Three lower bounds compared for a Coulomb-plus-quadratic potential in four dimensions

(a) A particle in four dimensions has H = −∇² + V with V = r²/4 − 1/r (ħ²/2m = 1). E₀ is its lowest energy with angular momentum ℓ = 1. Bound E₀ by a solvable potential, by a factorization and by Temple's inequality.
(b) As in (a), with V = r²/4 − 10/r.

Bounds are rounded outwards (lower ones down, upper ones up), and energy variances are rounded up. Gaps, percentages and ratios of misses come from the rounded numbers as printed.

(a) Writing ψ = rYf(r), with Y a spherical harmonic, makes f a radial function in 6 dimensions, with ∇²f = f″ + 5f′/r and weight r⁵.

The isotonic potential V₀ = r²/4 − 15/(16r²) has levels eₙ = (1/2)(4n + 11/2). Since
  r²(V − V₀ + 4/15) = 4r²/15 − r + 15/16 = (4/15)(r − 15/8)² ≥ 0
min–max gives E₀ ≥ 11/4 − 4/15 = 149/60.

For real W(r), integrating ‖f′ + Wf‖² by parts gives H = A†A + U, with A = d/dr + W and U = V + div W − W², where div W = W′ + 5W/r (it is enough to treat f that vanish near r = 0). As A†A ≥ 0, E₀ ≥ inf U, and a number lies under U if the difference can be written with no negative term. With W = br + a, U = (1/4 − b²)r² − 2abr + 6b − a² + (5a − 1)/r, and inf U is largest near a = 0.200 and b = 0.459. For W = 23r/50 + 1/5,
  div W = 69/25 + 1/r and W² = 529r²/2500 + 23r/125 + 1/25
  U = 24r²/625 − 23r/125 + 68/25
  U − 5999/2400 = 24r²/625 − 23r/125 + 529/2400 = (24/625)(r − 115/48)² ≥ 0
so E₀ ≥ 5999/2400 > 2.499.

Let E₁ be the next level in this sector. The isotonic potential V₀ = r²/4 − 15/(16r²) has levels eₙ = (1/2)(4n + 11/2). Since
  r²(V − V₀ + 2/7) = 2r²/7 − r + 15/16 = (2/7)(r − 7/4)² + 1/16 ≥ 0
min–max gives E₁ ≥ 19/4 − 2/7 = 125/28 > 22/5. If E₁ ≥ ρ, then (H − E₀)(H − ρ) ≥ 0, so a state of mean energy η < ρ and variance σ² gives Temple's bounds η − σ²/(ρ − η) ≤ E₀ ≤ η.

For f = φ = r^(3/2) e^(−2r), (H + 4)f = (r²/4 + 15/r − 33/(4r²))φ. Averaging over the normalized φ², ⟨rⁿ⁺¹⟩/⟨rⁿ⟩ = (n + 9)/4, so ⟨1/r⁴⟩ = 16/105, ⟨1/r³⟩ = 4/21, ⟨1/r²⟩ = 2/7, ⟨1/r⟩ = 1/2, ⟨r⟩ = 9/4, ⟨r²⟩ = 45/8 and ⟨r⁴⟩ = 1485/32. Then
  (f, (H + 4)f) = ⟨r²/4 + 15/r − 33/(4r²)⟩ = 45/32 + 15/2 − 33/14 = 1467/224
  ‖(H + 4)f‖² = ⟨r⁴/16 + 15r/2 − 33/8 + 225/r² − 495/(2r³) + 1089/(16r⁴)⟩ = 1485/512 + 135/8 − 33/8 + 450/7 − 330/7 + 363/35 = 773511/17920
so η = −4 + 1467/224 = 571/224 and σ² = 773511/17920 − (1467/224)² < 0.274. Thus E₀ ≥ 571/224 − 0.274/(22/5 − 571/224) > 2.401.

So 2.499 ≤ E₀ ≤ 2.550, a gap of 3.1% of the kinetic energy (1.63). Numerically (uncertified) E₀ ≈ 2.5184. On the same scale the lower bounds 2.483, 2.499 and 2.401 miss it by 2.2%, 1.2% and 7.2%, and the upper by 1.9%. Here the factorization comes 0.0354/0.0194 ≈ 1.8 times closer than the solvable potential.

(b) The Coulomb potential V₀ = −11/r has levels eₙ = −121/(2n + 5)². Since
  r(V − V₀ − 75/64) = r³/4 − 75r/64 + 1 = (r − 5/4)²(r/4 + 5/8) + 3/128 ≥ 0
min–max gives E₀ ≥ −121/25 + 75/64 = −5869/1600.

With W = kr + b + a/r, U = (1/4 − k²)r² − 2bkr − 2ak − b² + 6k + (−2ab + 5b − 10)/r + (4a − a²)/r², and inf U is largest near a = 0.0525, b = 1.86 and k = 0.236. For W = 7r/30 + 28/15 + 7/(150r),
  div W = 7/5 + 28/(3r) + 14/(75r²) and W² = 49r²/900 + 196r/225 + 7889/2250 + 196/(1125r) + 49/(22500r²)
  U = 44r²/225 − 196r/225 − 4739/2250 − 946/(1125r) + 4151/(22500r²)
  r²(U + 1727/500) = 44r⁴/225 − 196r³/225 + 1213r²/900 − 946r/1125 + 4151/22500 = (44/225)(r² − 49r/22 + 19/20)² + (1/180)(r − 6/5)² + 7r²/12375 ≥ 0
so E₀ ≥ −1727/500 = −3.454.

The Coulomb potential V₀ = −15/r has levels eₙ = −225/(2n + 5)². Since
  r(V − V₀ − 17/5) = r³/4 − 17r/5 + 5 = (r − 2)²(r/4 + 4/5) + (1/5)(r − 3)² ≥ 0
min–max gives E₁ ≥ −225/49 + 17/5 = −292/245 > −4/3.

For f = (1 + r/2)φ with φ = e^(−5r/2), (H + 3)f = (r³/8 + r²/4 − 13r/8 + 1/2)φ. Averaging over the normalized φ², ⟨rⁿ⁺¹⟩/⟨rⁿ⟩ = (n + 6)/5, so ⟨r⟩ = 6/5, ⟨r²⟩ = 42/25, ⟨r³⟩ = 336/125, ⟨r⁴⟩ = 3024/625, ⟨r⁵⟩ = 6048/625 and ⟨r⁶⟩ = 66528/3125. Then
  ‖f‖² = ⟨r²/4 + r + 1⟩ = 21/50 + 6/5 + 1 = 131/50
  (f, (H + 3)f) = ⟨r⁴/16 + r³/4 − 9r²/16 − 11r/8 + 1/2⟩ = 189/625 + 84/125 − 189/200 − 33/20 + 1/2 = −5603/5000
  ‖(H + 3)f‖² = ⟨r⁶/64 + r⁵/16 − 11r⁴/32 − 11r³/16 + 185r²/64 − 13r/8 + 1/4⟩ = 2079/6250 + 378/625 − 2079/1250 − 231/125 + 777/160 − 39/20 + 1/4 = 58249/100000
so η = −3 + (−5603/5000)/(131/50) = −44903/13100 and σ² = (58249/100000)/(131/50) − (5603/13100)² < 0.0394. Thus E₀ ≥ −44903/13100 − 0.0394/(−4/3 + 44903/13100) > −3.4466.

So −3.4466 ≤ E₀ ≤ −3.4277, a gap of 0.38% of the kinetic energy (4.94). Numerically (uncertified) E₀ ≈ −3.43577. On the same scale the lower bounds −3.6682, −3.4540 and −3.4466 miss it by 4.7%, 0.37% and 0.22%, and the upper by 0.16%. Here Temple's inequality comes 0.01823/0.01083 ≈ 1.7 times closer than the factorization.